A Jastrow factor for the transverse-field Ising model on two fused pentagons

Each site has a spin ½ with Pauli matrices X, Y, Z, and a string is a product of these. Enclose the lowest eigenvalue E₀ of
  (a) H = −2Z₁Z₂ − 2Z₁Z₅ − 2Z₁Z₈ − 2Z₂Z₃ − 2Z₃Z₄ − 2Z₄Z₅ − 2Z₅Z₆ − 2Z₆Z₇ − 2Z₇Z₈ − 3X₁ − 4X₂ − 3X₃ − 4X₄ − 3X₅ − 4X₆ − 3X₇ − 4X₈
  (b) H = Z₁Z₂ + 2Z₁Z₅ + Z₁Z₈ + 2Z₂Z₃ + 2Z₃Z₄ + Z₄Z₅ + Z₅Z₆ + 2Z₆Z₇ + 2Z₇Z₈ − 3X₁ − 3X₂ − 3X₃ − 3X₄ − 3X₅ − 3X₆ − 3X₇ − 3X₈

Bounds are rounded outwards (lower ones down, upper ones up). Percentages come from the rounded numbers as printed.

(a) Call a bond broken if its ZZ term is positive, and let ψ be the product of a factor x for each broken bond. No off-diagonal element of H is positive, so the least value of Hψ/ψ is a lower bound (Barta). Flipping a spin multiplies ψ by x for each of its bonds that breaks, and by 1/x for each that heals. Divide the size of each ZZ coupling into shares for its first and second site. Then Hψ/ψ is a sum over sites of a field term, the coefficient of X times those factors, and a bond term, the shares of the broken bonds minus those of the others. Each site can be minimized separately. Take
bond | x | shares of its two sites
1–2 | 4/5 | 3/4, 5/4
1–5 | 4/5 | 1, 1
1–8 | 4/5 | 3/4, 5/4
2–3 | 3/4 | 1, 1
3–4 | 3/4 | 1, 1
4–5 | 4/5 | 5/4, 3/4
5–6 | 4/5 | 3/4, 5/4
6–7 | 3/4 | 1, 1
7–8 | 3/4 | 1, 1
Each line names a site's bonds, and gives its field term plus its bond term for every pattern, in binary order with 1 for broken (00, 01, 10, 11 for two bonds):
  site 1 (1–2, 1–5, 1–8), x = (4/5, 4/5, 4/5), shares (3/4, 1, 3/4): −192/125 − 5/2, −12/5 − 1, −12/5 − 1/2, −15/4 + 1, −12/5 − 1, −15/4 + 1/2, −15/4 + 1, −375/64 + 5/2; least −1009/250
  sites 2 (1–2, 2–3), 6 (5–6, 6–7) and 8 (1–8, 7–8), x = (4/5, 3/4), shares (5/4, 1): −12/5 − 9/4, −64/15 − 1/4, −15/4 + 1/4, −20/3 + 9/4; least −93/20
  sites 3 (2–3, 3–4) and 7 (6–7, 7–8), x = (3/4, 3/4), shares (1, 1): −27/16 − 2, −3, −3, −16/3 + 2; least −59/16
  site 4 (3–4, 4–5), x = (3/4, 4/5), shares (1, 5/4): −12/5 − 9/4, −15/4 + 1/4, −64/15 − 1/4, −20/3 + 9/4; least −93/20
  site 5 (1–5, 4–5, 5–6), x = (4/5, 4/5, 4/5), shares (1, 3/4, 3/4): −192/125 − 5/2, −12/5 − 1, −12/5 − 1, −15/4 + 1/2, −12/5 − 1/2, −15/4 + 1, −15/4 + 1, −375/64 + 5/2; least −1009/250
So E₀ ≥ −1009/250 − 93/20 − 59/16 − 93/20 − 1009/250 − 93/20 − 59/16 − 93/20 = −34.047.

For an upper bound, take these blocks side by side (unnormalized, with Z = 1 on ↑):
  2|↑↑⟩ + 2|↑↓⟩ + 3|↓↑⟩ + 5|↓↓⟩ on sites 1 and 2, with ⟨X₁⟩ = 16/21, ⟨Z₁⟩ = −13/21, ⟨X₂⟩ = 19/21, ⟨Z₂⟩ = −8/21, ⟨Z₁Z₂⟩ = 8/21
  2|↑↑↑⟩ + 2|↑↑↓⟩ + |↑↓↑⟩ + 3|↑↓↓⟩ + 2|↓↑↑⟩ + 3|↓↑↓⟩ + 2|↓↓↑⟩ + 6|↓↓↓⟩ on sites 3, 4 and 5, with ⟨X₃⟩ = ⟨X₄⟩ = 60/71, ⟨Z₃⟩ = −35/71, ⟨X₅⟩ = 50/71, ⟨Z₅⟩ = −45/71, ⟨Z₃Z₄⟩ = 25/71, ⟨Z₄Z₅⟩ = 35/71
  3|↑↑↑⟩ + 3|↑↑↓⟩ + 2|↑↓↑⟩ + 4|↑↓↓⟩ + 3|↓↑↑⟩ + 3|↓↑↓⟩ + 4|↓↓↑⟩ + 7|↓↓↓⟩ on sites 6, 7 and 8, with ⟨X₆⟩ = ⟨X₈⟩ = 108/121, ⟨Z₆⟩ = ⟨Z₈⟩ = −45/121, ⟨X₇⟩ = 102/121, ⟨Z₆Z₇⟩ = ⟨Z₇Z₈⟩ = 45/121
A term's mean is the product of its parts' means in the blocks. This gives ⟨H⟩ = −2·(8/21) − 2·(−13/21)·(−45/71) − 2·(−13/21)·(−45/121) − 2·(−8/21)·(−35/71) − 2·(25/71) − 2·(35/71) − 2·(−45/71)·(−45/121) − 2·(45/121) − 2·(45/121) − 3·(16/21) − 4·(19/21) − 3·(60/71) − 4·(60/71) − 3·(50/71) − 4·(108/121) − 3·(102/121) − 4·(108/121) ≤ −29.6341.

Hence −34.047 ≤ E₀ ≤ −29.6341, a gap of 15% of the trial energy's depth below the spectrum's mean (at 0). Numerically (uncertified) E₀ ≈ −30.8649, so the lower bound has 72% of the slack.

(b) Take
bond | x | shares of its two sites
1–2 | 4/5 | 1/2, 1/2
1–5 | 4/5 | 1, 1
1–8 | 4/5 | 1/2, 1/2
2–3 | 3/4 | 5/4, 3/4
3–4 | 3/4 | 1, 1
4–5 | 4/5 | 1/2, 1/2
5–6 | 4/5 | 1/2, 1/2
6–7 | 3/4 | 5/4, 3/4
7–8 | 3/4 | 1, 1
The site terms are
  site 1 (1–2, 1–5, 1–8), x = (4/5, 4/5, 4/5), shares (1/2, 1, 1/2): −192/125 − 2, −12/5 − 1, −12/5, −15/4 + 1, −12/5 − 1, −15/4, −15/4 + 1, −375/64 + 2; least −247/64
  sites 2 (1–2, 2–3) and 6 (5–6, 6–7), x = (4/5, 3/4), shares (1/2, 5/4): −9/5 − 7/4, −16/5 + 3/4, −45/16 − 3/4, −5 + 7/4; least −57/16
  sites 3 (2–3, 3–4) and 7 (6–7, 7–8), x = (3/4, 3/4), shares (3/4, 1): −27/16 − 7/4, −3 + 1/4, −3 − 1/4, −16/3 + 7/4; least −43/12
  site 4 (3–4, 4–5), x = (3/4, 4/5), shares (1, 1/2): −9/5 − 3/2, −45/16 − 1/2, −16/5 + 1/2, −5 + 3/2; least −7/2
  site 5 (1–5, 4–5, 5–6), x = (4/5, 4/5, 4/5), shares (1, 1/2, 1/2): −192/125 − 2, −12/5 − 1, −12/5 − 1, −15/4, −12/5, −15/4 + 1, −15/4 + 1, −375/64 + 2; least −247/64
  site 8 (1–8, 7–8), x = (4/5, 3/4), shares (1/2, 1): −9/5 − 3/2, −16/5 + 1/2, −45/16 − 1/2, −5 + 3/2; least −7/2
So E₀ ≥ −247/64 − 57/16 − 43/12 − 7/2 − 247/64 − 57/16 − 43/12 − 7/2 = −2785/96 ≥ −29.0105.

For an upper bound, take these blocks side by side:
  2|↑↑⟩ + 3|↑↓⟩ + 3|↓↑⟩ + 2|↓↓⟩ on sites 1 and 5, with ⟨X₁⟩ = ⟨X₅⟩ = 12/13, ⟨Z₁⟩ = ⟨Z₅⟩ = 0, ⟨Z₁Z₅⟩ = −5/13
  3|↑↑↑⟩ + 4|↑↑↓⟩ + 6|↑↓↑⟩ + 4|↑↓↓⟩ + 4|↓↑↑⟩ + 6|↓↑↓⟩ + 4|↓↓↑⟩ + 3|↓↓↓⟩ on sites 2, 3 and 4, with ⟨X₂⟩ = ⟨X₄⟩ = 72/77, ⟨Z₂⟩ = ⟨Z₄⟩ = 0, ⟨X₃⟩ = 68/77, ⟨Z₂Z₃⟩ = ⟨Z₃Z₄⟩ = −27/77
  3|↑↑↑⟩ + 4|↑↑↓⟩ + 6|↑↓↑⟩ + 4|↑↓↓⟩ + 4|↓↑↑⟩ + 6|↓↑↓⟩ + 4|↓↓↑⟩ + 3|↓↓↓⟩ on sites 6, 7 and 8, with ⟨X₆⟩ = ⟨X₈⟩ = 72/77, ⟨Z₆⟩ = ⟨Z₈⟩ = 0, ⟨X₇⟩ = 68/77, ⟨Z₆Z₇⟩ = ⟨Z₇Z₈⟩ = −27/77
This gives ⟨H⟩ = 2·(−5/13) + 2·(−27/77) + 2·(−27/77) + 2·(−27/77) + 2·(−27/77) − 3·(12/13) − 3·(72/77) − 3·(68/77) − 3·(72/77) − 3·(12/13) − 3·(72/77) − 3·(68/77) − 3·(72/77) ≤ −25.6323.

Hence −29.0105 ≤ E₀ ≤ −25.6323, a gap of 13% of the trial energy's depth below the spectrum's mean (at 0). Numerically E₀ ≈ −25.9804, so the lower bound has 90% of the slack.